The total spin of the ground state of a Heisenberg magnet on a graph of seven sites and eleven bonds

Site i has spin sᵢ and spin vector Sᵢ (ħ = 1). How large can the total spin of a ground state be, and how much does a larger spin cost?
  (a) H = S₁·S₂ + 2S₂·S₃ + 2S₂·S₄ + 2S₃·S₅ + 2S₃·S₆ + S₃·S₇ + 2S₄·S₅ + 2S₄·S₆ + S₄·S₇ + 2S₅·S₇ + 2S₆·S₇, with all spins 1
  (b) H = S₁·S₂ + S₂·S₃ + S₂·S₄ + 2S₃·S₅ + 2S₃·S₆ + S₃·S₇ + 2S₄·S₅ + 2S₄·S₆ + S₄·S₇ + S₅·S₇ + S₆·S₇, with all spins 1/2

Bounds are rounded outwards (lower ones down, upper ones up). Percentages come from the rounded numbers as printed.

(a) First take the state with
  S₂ + S₅ + S₆ (spin 3) and S₃ + S₄ + S₇ (spin 3) coupled to spin 0, with scalar product −12
  S₁ᶻ = 1
In a group of sites at its largest spin p, Sᵢ acts as sᵢ/p times the group's spin, and an inner bond gives sᵢsⱼ. A bond between separate factors of the state gives ⟨Sᵢᶻ⟩⟨Sⱼᶻ⟩. This gives ⟨H⟩ = 2·(−4/3) + 2·(−4/3) + 2·(−4/3) + 2·(−4/3) + 1 + 2·(−4/3) + 2·(−4/3) + 1 + 2·(−4/3) + 2·(−4/3) = −58/3 ≤ −19.3333.

Over all pairs of a group with total spin S, Σ Sᵢ·Sⱼ = [S(S+1) − Σ sᵢ(sᵢ+1)]/2. Two groups of sites whose spins add up to p and q have, at total spin S, a scalar product of at least [S(S+1) − p(p+1) − q(q+1)]/2. When a block's field μ equals one of its allowed values of S, S(S+1)/2 − μS is least there. A multiplet of spin 3 or more has a member with Σᵢ Sᵢᶻ ≥ 3. On it, write H as the sum of the left sides in
  2(−S₁ᶻ) ≥ −2
  S₁·S₂ − 2(S₁ + S₂)ᶻ ≥ (6 − 2·2)/2 − 4 = −3
  (S₂ + S₅)·(S₃ + S₄) − (S₂ + S₃ + S₄ + S₅)ᶻ ≥ (2 − 2·6)/2 − 1 = −6
  (S₂ + S₆)·(S₃ + S₄) − (S₂ + S₃ + S₄ + S₆)ᶻ ≥ −6
  (1/2)[(S₃ + S₇)·(S₅ + S₆) − 2(S₃ + S₅ + S₆ + S₇)ᶻ] ≥ (1/2)[(6 − 2·6)/2 − 4] = −7/2
  (1/2)[(S₄ + S₇)·(S₅ + S₆) − 2(S₄ + S₅ + S₆ + S₇)ᶻ] ≥ −7/2
  (1/2)[S₃·S₅ + S₃·S₇ + S₅·S₇ − (S₃ + S₅ + S₇)ᶻ] ≥ (1/2)[(2 − 3·2)/2 − 1] = −3/2
  (1/2)[S₃·S₆ + S₃·S₇ + S₆·S₇ − (S₃ + S₆ + S₇)ᶻ] ≥ −3/2
  (1/2)[S₄·S₅ + S₄·S₇ + S₅·S₇ − (S₄ + S₅ + S₇)ᶻ] ≥ −3/2
  (1/2)[S₄·S₆ + S₄·S₇ + S₆·S₇ − (S₄ + S₆ + S₇)ᶻ] ≥ −3/2
  4Σᵢ Sᵢᶻ ≥ 12
The shared terms add up: −2 − 1·2 + 4 = 0 for S₁ᶻ; −1·2 − 1 − 1 + 4 = 0 for S₂ᶻ; 1 + 1 = 2 for S₂·S₃, S₂·S₄; 1 + 1/2 + 1/2 = 2 for S₃·S₅, S₄·S₅, S₃·S₆, S₄·S₆; −1 − (1/2)·2 − (1/2)·2 − 1/2 − 1/2 + 4 = 0 for S₅ᶻ, S₆ᶻ; −1 − 1 − (1/2)·2 − 1/2 − 1/2 + 4 = 0 for S₃ᶻ, S₄ᶻ; 1/2 + 1/2 + 1/2 + 1/2 = 2 for S₅·S₇, S₆·S₇; −(1/2)·2 − (1/2)·2 − 1/2 − 1/2 − 1/2 − 1/2 + 4 = 0 for S₇ᶻ; 1/2 + 1/2 = 1 for S₃·S₇, S₄·S₇. So its energy is at least −18.

Every ground state therefore has spin at most 2, and reaching spin 3 costs at least −18 + 58/3 = 4/3 ≥ 1.3333. Numerically (uncertified) the two energies are −20.314 and −14.544, so that is 23% of the true cost.

(b) First take 2a + 3b − c − d, where a = (1,2)(3,5)(4,6), b = (1,2)(3,6)(4,5), c = (1,5)(2,3)(4,6), d = (1,6)(2,4)(3,5) are products of singlets (↑↓ − ↓↑)/√2, with the free spin up. Between two of them, Sᵢ·Sⱼ is −3/4 or 3/4 times the overlap if their bonds link i to j in an odd or even number of steps, and otherwise 0. So
  ⟨a|H|a⟩ = (3/4)(−1 − 2 − 2) = −15/4
  ⟨a|b⟩ = 1/2, ⟨a|H|b⟩ = (3/8)(−1 − 2 − 2 − 2 − 2) = −27/8
  ⟨a|c⟩ = −1/2, ⟨a|H|c⟩ = (−3/8)(−1 − 1 − 2 − 2) = 9/4
  ⟨a|d⟩ = −1/2, ⟨a|H|d⟩ = (−3/8)(−1 − 1 − 2 − 2) = 9/4
  ⟨b|H|b⟩ = (3/4)(−1 − 2 − 2) = −15/4
  ⟨b|c⟩ = −1/4, ⟨b|H|c⟩ = (−3/16)(−1 − 1 − 1 − 2 − 2 − 2 − 2) = 33/16
  ⟨b|d⟩ = −1/4, ⟨b|H|d⟩ = (−3/16)(−1 − 1 − 1 − 2 − 2 − 2 − 2) = 33/16
  ⟨c|H|c⟩ = (3/4)(−1 − 2) = −9/4
  ⟨c|d⟩ = 1/4, ⟨c|H|d⟩ = (3/16)(−1 − 1 − 1 − 2 − 2 − 2 − 2) = −33/16
  ⟨d|H|d⟩ = (3/4)(−1 − 2) = −9/4
and ⟨H⟩ = [4·(−15/4) + 12·(−27/8) − 4·(9/4) − 4·(9/4) + 9·(−15/4) − 6·(33/16) − 6·(33/16) − 9/4 + 2·(−33/16) − 9/4]/[4 + 12·(1/2) − 4·(−1/2) − 4·(−1/2) + 9 − 6·(−1/4) − 6·(−1/4) + 1 + 2·(1/4) + 1] = −375/76 ≤ −4.9342.

If the spins of two groups of sites add up to p ≥ q, the scalar product of their spin vectors is at least −q(p + 1). A multiplet of spin 3/2 or more has a member with Σᵢ Sᵢᶻ ≥ 3/2. On it, write H as the sum of the left sides in
  S₁·S₂ − (S₁ + S₂)ᶻ ≥ (2 − 2·(3/4))/2 − 1 = −3/4
  (1/2)[(S₃ + S₄)·(S₅ + S₆) − (S₃ + S₄ + S₅ + S₆)ᶻ] ≥ (1/2)[(2 − 2·2)/2 − 1] = −1
  (S₃ + S₄)·(S₂ + S₅ + S₆) ≥ −1·(5/2) = −5/2
  (1/6)[S₃·S₅ + S₃·S₇ + S₅·S₇] ≥ (1/6)(3/4 − 3·(3/4))/2 = −1/8
  (1/3)[S₃·S₅ + S₃·S₇ + S₅·S₇ − (3/2)(S₃ + S₅ + S₇)ᶻ] ≥ (1/3)[(15/4 − 3·(3/4))/2 − 9/4] = −1/2
  (1/2)[S₃·S₆ + S₃·S₇ + S₆·S₇] ≥ (1/2)(3/4 − 3·(3/4))/2 = −3/8
  (1/2)[S₄·S₅ + S₄·S₇ + S₅·S₇] ≥ −3/8
  (1/6)[S₄·S₆ + S₄·S₇ + S₆·S₇] ≥ −1/8
  (1/3)[S₄·S₆ + S₄·S₇ + S₆·S₇ − (3/2)(S₄ + S₆ + S₇)ᶻ] ≥ −1/2
  Σᵢ Sᵢᶻ ≥ 3/2
Here −1 + 1 = 0 for S₁ᶻ, S₂ᶻ; 1/2 + 1 + 1/6 + 1/3 = 2 for S₃·S₅, S₄·S₆; 1/2 + 1 + 1/2 = 2 for S₃·S₆, S₄·S₅; −1/2 − (1/3)·(3/2) + 1 = 0 for S₃ᶻ, S₄ᶻ, S₅ᶻ, S₆ᶻ; 1/6 + 1/3 + 1/2 = 1 for S₃·S₇, S₅·S₇; −(1/3)·(3/2) − (1/3)·(3/2) + 1 = 0 for S₇ᶻ; 1/2 + 1/6 + 1/3 = 1 for S₆·S₇, S₄·S₇. So its energy is at least −19/4 = −4.75.

Every ground state therefore has spin 1/2, and reaching spin 3/2 costs at least −19/4 + 375/76 = 7/38 ≥ 0.1842. Numerically the two energies are −4.955 and −4.053, so that is 20% of the true cost.